First hole band in a continuum model of twisted bilayer WS₂ at 1.5°, with a 40 meV bias

Take a moiré period of 12.1 nm and a mass of 0.4 mₑ, rounded so that a wave p = (h, j), in reciprocal vectors 60° apart, costs 34|p|² = 34(h² + hj + j²) meV. Summing over g = (1, 0), (−1, 1), (0, −1), and with illustrative couplings, one valley's holes see −22 Σ cos(g·r + 145°) + 20 in layer 1 and −22 Σ cos(g·r − 145°) − 20 in layer 2. Tunnelling out of layer 2 multiplies by −13 Σ exp(iq·r), over q = (−1/3, −1/3), (2/3, −1/3), (−1/3, 2/3). Bloch vector k has p = k + G + K in layer 1 and k + G − K in layer 2, with K = (1/3, 1/3). G is any reciprocal vector. With bands E₁(k) ≤ E₂(k) ≤ …, bound the first one's width W and the gap Δ = min E₂ − max E₁, and test whether the band is topological.

Bounds not marked as approximate are rounded outwards (lower ones down, upper ones up), scaled squared distances up and margins down. Percentages and bounds on W and Δ come from the printed numbers.

The potential is at least −79.9 and the tunnelling at most 39 in norm, so H ≥ 34|p|² − 118.9. Using that on the waves beyond a cutoff, in the Schur complement, gives a lower matrix to set against Ritz's. At Γ and ±K, combine each wave with its turns by 120°, which takes (1, 0) to (−1, 1), and by 240°, weighted by 1, ωᵐ and ω²ᵐ, with ω = exp(2πi/3). H conserves this rotation index m, and the waves with |p|² ≤ 1/3 give these small matrices:

k | m | layer: diagonal entry | size of coupling | lowest level ≤ | with more waves
Γ | 0 | 1: 34/3 + 20 − 22 cos 145° ≈ 49.355; 2: 34/3 − 20 − 22 cos 145° ≈ 9.355 | 26 | −3.44 | [−12.27, −12.26]
Γ | 1 | 1: 34/3 + 20 − 22 cos 265° ≈ 33.25; 2: 34/3 − 20 − 22 cos 265° ≈ −6.75 | 13 | −10.60 | [−17.41, −17.40]
Γ | 2 | 1: 34/3 + 20 − 22 cos 25° ≈ 11.395; 2: 34/3 − 20 − 22 cos 25° ≈ −28.605 | 13 | −32.45 | [−41.21, −41.20]
K | 0 | 1: 34/3 + 20 − 22 cos 145° ≈ 49.35; 2: −20 | 13√3 | −26.66 | [−42.54, −42.53]
K | 1 | 1: 34/3 + 20 − 22 cos 25° ≈ 11.395 | – | 11.40 | [−8.51, −8.50]
K | 2 | 1: 34/3 + 20 − 22 cos 265° ≈ 33.251 | – | 33.26 | [−8.10, −8.09]
−K | 0 | 1: 20; 2: 34/3 − 20 − 22 cos 145° ≈ 9.355 | 13√3 | −8.45 | [−17.69, −17.68]
−K | 1 | 2: 34/3 − 20 − 22 cos 25° ≈ −28.605 | – | −28.60 | [−41.05, −41.04]
−K | 2 | 2: 34/3 − 20 − 22 cos 265° ≈ −6.749 | – | −6.74 | [−16.06, −16.05]

In the whole zone |k| ≤ 1/√3, and one lower matrix serves for all levels below −7 if the omitted waves lie higher:

waves | omitted waves at least | upper − lower for E₁ and E₂ at the corners
24 | 34(√(13/3) − 1/√3)² − 118.9 ≈ −42 | no bound
42 | 34(√(19/3) − 1/√3)² − 118.9 ≈ 9 | up to about 7.5
72 | 34(√(31/3) − 1/√3)² − 118.9 ≈ 118 | up to about 0.0068
108 | 34(√(49/3) − 1/√3)² − 118.9 ≈ 289 | up to about 4.7×10⁻⁵

The rotations and a mirror with complex conjugation leave 1/6 of the zone, a triangle with corners Γ = (0, 0), K′ = (2/3, −1/3) and K = (1/3, 1/3) (K′ is equivalent to −K). Cut it into cells, and let μ ≤ E₁ be the lower matrix's least eigenvalue. For any point c, μ − 34|k − c|² is concave in k, so its least value at the corners bounds the whole cell. With rounded entries, four triangles give E₁ ≥ −44.12:

corners | μ there | c | 34 × squared distance to c | least difference
Γ, (1/3, −1/6), (1/6, 1/6) | −41.21, −41.30, −41.82 | (0.17, 0.03) | 1.19, 1.13, 0.62 | −42.44
(1/6, 1/6), (1/3, −1/6), K | −41.82, −41.30, −42.54 | (0.33, 0.12) | 0.73, 2.77, 1.58 | −44.12
(1/3, −1/6), (1/2, 0), K | −41.30, −41.78, −42.54 | (0.33, 0.12) | 2.77, 0.78, 1.58 | −44.12
(1/3, −1/6), K′, (1/2, 0) | −41.30, −41.05, −41.78 | (0.49, −0.12) | 1.16, 1.33, 0.54 | −42.46

From above, freeze each cell's lowest state at its centre. Its energy is convex in k, so the corners prove E₁ ≤ −38.79:

corners | frozen state's energy there
Γ, (1/3, −1/6), (1/6, 1/6) | −40.14, −40.37, −40.70
(1/6, 1/6), (1/3, −1/6), K | −41.56, −38.82, −40.70
(1/3, −1/6), (1/2, 0), K | −38.79, −41.51, −40.73
(1/3, −1/6), K′, (1/2, 0) | −40.33, −39.94, −40.63

E₂ is bounded from below like E₁, after adding to the lower matrix a large multiple of the projector on the centre's lowest state, which has rank one. Conversely, E₁ ≤ −42.5323 at K, E₁ ≥ −41.0496 at K′ and E₂ ≤ −18.3048 at about (0.385, −0.193), found by the bisection below, so Δ ≤ 22.7448 and W ≥ 1.4827. The slack is the distance to that, as a share of it. Now bisect the worst cell repeatedly, each half keeping its parent's bound if that is better. Here the corner values and distances aren't rounded.

triangles, at most | min E₁ ≥ | max E₁ ≤ | min E₂ ≥ | W ≤ | slack | time
4 | −44.09 | −38.79 | −19.73 | 5.30 | 257% | 0.3 s
16 | −42.55 | −40.58 | −18.55 | 1.97 | 33% | 1.4 s
64 | −42.5324 | −41.0475 | −18.3063 | 1.4849 | 0.15% | 5.6 s

So 1.4827 ≤ W ≤ 1.4849 and 22.7412 ≤ Δ ≤ 22.7448 meV. The band is isolated, with Δ/W ≥ 15, and has m = 2, 0 and 1 at Γ, K and −K. Up to sign, their sum is the Chern number modulo 3, so that is a multiple of 3, perhaps zero.

As the bias (half of which is added to layer 1, and half taken from the last layer) varies from its 40 meV, these are the lowest state's m and the least margin by which it lies below the next:

bias | Γ | K | −K
0 | 2, by 8.0 | 0, by 2.3 | 0, by 2.3
5 | 2, by 9.3 | 0, by 6.6 | 1, by 1.8
15 | 2, by 16 | 0, by 15 | 1, by 9.7
40 | 2, by 23 | 0, by 34 | 1, by 23
80 | 2, by 25 | 0, by 36 | 1, by 26

So bands 1 and 2 touch at −K between 0 and 5.